A particle in a polyiamond of 25 triangles

·· ·· ·· ▲A ·· ▲B ·· ·· ·· ▲C
·· ▼D ▲E ▼F ▲G ▼H ▲I ▼J ▲K ▼L
▼M ▲N ▼O ▲P ▼Q ▲R ▼S ▲T ·· ··
·· ·· ▲U ▼V ▲W ▼X ▲Y ·· ·· ··

These equilateral triangles of side 1 are joined along their common edges. Bound the lowest eigenvalue λ₁ of the continuum −∇² with hard walls. How much must be known about the higher levels?

Bounds are rounded outwards (lower ones down, upper ones up), and the tabulated levels μ are rounded down and Ritz values up. Gaps come from the printed bounds.

The area is 25√3/4, so Faber–Krahn gives λ₁ ≥ 1.678. Along the three lattice directions, chord lengths ℓ are at most (5, 4, 4) in G; (4, 4, 4) in Q; (5, 4, 3) in F and H. Each chord costs at least π²/ℓ², |∇ψ|² is 2/3 of the three squared derivatives' sum, and no triangle, listed or not, has a smaller Σ1/ℓ² than the first, so λ₁ ≥ (2π²/3)(1/25 + 1/16 + 1/16) ≥ 1.085.

Crouzeix–Raviart functions are linear on each triangle and match only at edge midpoints. Their lowest level μ obeys μu = 16u − 4s, where s sums u over the other edges of an edge's two triangles. By Collatz–Wielandt, the largest s/u for any positive u on the 27 inner edges bounds μ from below:

edge | u | s | s/u ≤
AF | 38 | 57 + 75 = 132 | 3.474
BH | 38 | 75 + 59 = 134 | 3.527
CL | 2 | 4 | 2.000
DE | 32 | 57 + 56 = 113 | 3.532
EF | 57 | 38 + 32 + 56 + 75 = 201 | 3.527
EO | 56 | 32 + 57 + 39 + 70 = 198 | 3.536
FG | 75 | 38 + 57 + 75 + 93 = 263 | 3.507
GH | 75 | 38 + 75 + 93 + 59 = 265 | 3.534
GQ | 93 | 75 + 75 + 89 + 89 = 328 | 3.527
HI | 59 | 38 + 75 + 37 + 58 = 208 | 3.526
IJ | 37 | 59 + 58 + 12 = 129 | 3.487
IS | 58 | 59 + 37 + 70 + 37 = 203 | 3.500
JK | 12 | 37 + 4 = 41 | 3.417
KL | 4 | 2 + 12 = 14 | 3.500
MN | 12 | 39 | 3.250
NO | 39 | 56 + 12 + 70 = 138 | 3.539
OP | 70 | 56 + 39 + 89 + 63 = 247 | 3.529
PQ | 89 | 93 + 70 + 63 + 89 = 315 | 3.540
PV | 63 | 70 + 89 + 28 + 36 = 223 | 3.540
QR | 89 | 93 + 89 + 70 + 63 = 315 | 3.540
RS | 70 | 58 + 89 + 63 + 37 = 247 | 3.529
RX | 63 | 89 + 70 + 36 + 28 = 223 | 3.540
ST | 37 | 58 + 70 = 128 | 3.460
UV | 28 | 63 + 36 = 99 | 3.536
VW | 36 | 63 + 28 + 36 = 127 | 3.528
WX | 36 | 63 + 36 + 28 = 127 | 3.528
XY | 28 | 63 + 36 = 99 | 3.536

So μ ≥ 16 − 4×223/63 = 116/63, from PV and RX. Liu's bound 1/λ₁ ≤ 1/μ + (0.1893h)² allows for what such functions miss on triangles of side h. With h = 1 it gives λ₁ ≥ 1.727. From above, take a continuous piecewise linear ψ with these values on the lattice with h = 1/2, where dots lie on the wall:

                 ·       ·               ·
               ·   ·   ·   ·           ·   ·
     ·   ·   ·   5   ·   5   ·   ·   ·   0   ·
       ·   4  10  13  13  10   4   1   0   ·
 ·   ·   ·  10  17  20  17  10   ·   ·   ·
   ·   1   5  13  20  20  13   5   ·
     ·   ·   ·  12  16  12   ·   ·   ·
           ·   4   8   8   4   ·
         ·   ·   ·   ·   ·   ·   ·

With Σψ² = 3692 and Σψψ′ = 9170 over neighbouring pairs, λ₁ ≤ 32(11076 − 9170)/(11076 + 9170) ≤ 3.013. On finer meshes, the same two methods give:

h | edges | μ | lower | upper | gap/upper | time
1/2 | 129 | 2.305 | 2.258 | 3.008 | 25% | 10 ms
1/4 | 558 | 2.4759 | 2.462 | 2.744 | 10% | 20 ms
1/8 | 2316 | 2.546 | 2.542 | 2.655 | 4.3% | 40 ms
1/16 | 9432 | 2.576 | 2.575 | 2.621 | 1.8% | 0.4 s (also bounding λ₂ to λ₅)

The finest mesh also proves λ₂ ≥ ρ = 5.89. For a normalized trial state u of energy Λ < ρ and a field σ with div σ = −Λu, let η² = ∫|σ − ∇u|². Lehmann–Goerisch gives 1/λ₁ ≤ 1/Λ + ρη²/(Λ²(ρ − Λ)).

degree | triangles | η² | lower | upper Λ | gap/upper | time
2 | 100 | 0.087 | 2.50 | 2.658 | 5.9% | 10 ms
4 | 100 | 0.023 | 2.571 | 2.612 | 1.6% | 20 ms
2 | 260, graded | 0.0116 | 2.587 | 2.608 | 0.81% | 20 ms
4 | 420, graded | 0.000105 | 2.59758 | 2.59777 | 0.0073% | 70 ms

Keep degree 4 without grading, whose lowest Ritz values are 2.612, 5.974, 6.588 and 10.71. With n states, ρ must bound level n + 1 and exceed the n-th of these.

n | source of ρ | ρ | λ₁ ≥ | gap/2.612
1 | two equal discs (Krahn–Szegő) | 3.35 | 2.512 | 3.8%
1 | h = 1/2 | 4.99 | 2.565 | 1.8%
1 | h = 1/4 | 5.59 | 2.569 | 1.6%
1 | h = 1/16 | 5.89 | 2.571 | 1.6%
2 | h = 1/16 | 6.52 | 2.574 | 1.5%
4 | h = 1/16 | 11.1 | 2.581 | 1.2%